A bulk donor with Rashba coupling, in a Zeeman field

In effective atomic units, H = ½p² + (σ_xp_y − σ_yp_x) − ½σ_z − 1/r, with Pauli matrices σ. Enclose E, the lowest level with J_z = L_z + σ_z/2 = −3/2 and odd parity in z, in the 3D continuum.

Bounds, including intermediate ones, are rounded outwards (lower ones down, upper ones up). Gaps and percentages come from the printed numbers.

Without the attraction, H₀ has the lowest band ½p² − √(p_y² + p_x² + 0.5²). At its minimum the spin makes an angle with the field whose cosine is 0.5, and the energy is E₀ = −1²/2 − 0.5²/2 = −0.625.

Absorbing the coupling into a matrix gauge field costs at most (1 + 1)/2, so the diamagnetic inequality in z > 0 gives E ≥ −0.125 − 1 − 0.5 = −1.625. Giving 0.13p² to the attraction puts its lowest level in this sector, n = 3, at −(1/18)/0.26. Then the band of H₀ − 0.13p² starts at −1²/1.48 − 0.74·0.5²/2 ≥ −0.7682. Together, E ≥ −0.9819. From above, the trial function r² e^(−λr) with nℓ, m, spin = 3d, −1, ↓ has ⟨H⟩ = 0.5λ² − (1/3)λ + 0.5, and λ = 0.33 gives E ≤ 0.4445.

To prove E ≥ ε, show that H − ε has no negative eigenvalue. For a share t of the kinetic energy, write H − ε = [t(p² + λ²)/2 − 1/r] + W. The bracket is diagonal in the Sturmians, which are Coulomb functions with the common exponent λ and ⟨1/r⟩ = 1. Its entries are tλn − 1, with n = radial nodes + ℓ + 1, so only the first few are negative. If W ≥ 0, then W ≥ WP(PWP)⁻¹PW for any projector P (Aronszajn), and with P on a few Sturmians that leaves a finite matrix. For one function φ, with w = ⟨s, Wφ⟩ on each Sturmian s, the determinant changes sign, so that one negative eigenvalue is lifted, if ⟨φ, Wφ⟩ + Σw²/(tλn − 1) < 0. Sturmians left out of a table have w = 0.

Take t = 0.23, λ = 1.2 and ε = −0.92. Then the band of H₀ − 0.115p² starts at −1²/1.54 − 0.77·0.5²/2 ≥ −0.74561. That is at least ε + tλ²/2 = −0.7544, so W ≥ 0. For the single Sturmian φ with nℓ, m, spin = 3d, −1, ↓,
  Wφ = [2.772/r + 0.2 + (σ_xp_y − σ_yp_x) − ½σ_z]φ.
The table has each operator's element between s and φ at λ = 1. By scaling, w is their sum with the weights 0.2/1.2 ≈ 0.16667, 1 and −0.5/1.2 ≈ −0.41667, plus 2.772 for s = φ.
s (nℓ, m, spin) | overlap | σ_xp_y − σ_yp_x | σ_z | w | tλn − 1 | w²/(tλn − 1)
3d, −1, ↓ | 3 | 0 | −3 | 4.522 | −0.172 | −118.9
4d, −1, ↓ | −√6/2 | 0 | √6/2 | −0.7144 | 0.104 | 4.907
4f, −2, ↑ | 0 | −√6 | 0 | −2.449 | 0.104 | 57.67
The last column and ⟨φ, Wφ⟩ = 4.522 add up to −52 < 0. That lifts the bracket's only negative entry, so E ≥ −0.92.

Now P takes all Sturmians with n ≤ N. The upper bound is Rayleigh–Ritz's in the same shells, with its own λ, and both are checked in interval arithmetic.
N | functions | λ | t | lower | upper | gap/binding | seconds, given λ
3 | 1 | 1.2 | 0.23 | −0.92 | 0.5 | 10 | 0.009
4 | 3 | 1.2 | 0.2 | −0.87 | −0.65 | 1.6 | 0.009
5 | 6 | 1.1 | 0.18 | −0.825 | −0.700 | 0.89 | 0.01
7 | 15 | 1.1 | 0.15 | −0.786 | −0.749 | 0.26 | 0.01
9 | 28 | 1.1 | 0.137 | −0.7706 | −0.7613 | 0.066 | 0.01
12 | 55 | 1.1 | 0.133 | −0.76580 | −0.76483 | 0.0069 | 0.02
16 | 105 | 1.1 | 0.132 | −0.765231 | −0.765201 | 2.1e-4 | 0.03
22 | 210 | 1.1 | 0.13 | −0.76521469 | −0.76521457 | 8.6e-7 | 0.05
The binding energy obeys 0.14021457 ≤ E₀ − E ≤ 0.14021469, and relative gaps use its lower end. The earlier lower bounds fall short of the best upper one by 613% (diamagnetic inequality), 155% (shared kinetic energy) and 110% (one-function projection).

Perturbation theory from −1/18 adds 0.5 at first order, and −2 (ℓ = 3) at second order. Its total, −1.556, is below the best lower bound by 564% of the binding energy.

Keeping only the lowest angular momenta, at N = 16 and the same λ, with t searched afresh:
max ℓ | its weight in ψ at N = 22 (uncertified) | lower | upper
2 | 0.1181 | −0.92 | 0.5
3 | 0.4548 | −0.88 | −0.665
4 | 0.0992 | −0.822 | −0.704
5 | 0.2051 | −0.810 | −0.740
6 | 0.0370 | −0.786 | −0.751

The best Ritz function's moments (uncertified), with the first trial's in brackets, are ⟨1/r⟩ ≈ 0.223 (0.110), ⟨r⟩ ≈ 5.16 (10.6), ⟨σ_xp_y − σ_yp_x⟩ ≈ −0.841 (0) and ⟨σ_z⟩ ≈ 0.467 (−1.00).

Varying a factor on the coupling:
factor | E₀ | binding at least | at most
0.3 | −0.5 | 0.03566 | 0.03567
0.7 | −0.5 | 0.08749 | 0.08750
1 | −0.625 | 0.14021 | 0.14022
1.4 | −1.044 | 0.16477 | 0.16478

The sector's lowest level of H + gσ_z is concave in g, and its slope is the mean ⟨σ_z⟩. So the chords between lower bounds at ±g and E ≤ −0.76521457 enclose that mean.
g | lower at g | lower at −g | mean ≥ | ≤
0.1 | −0.72319182 | −0.81641008 | 0.420 | 0.512
0.01 | −0.76059377 | −0.76992744 | 0.4620 | 0.4713
0.002 | −0.76428314 | −0.76614990 | 0.4657 | 0.4677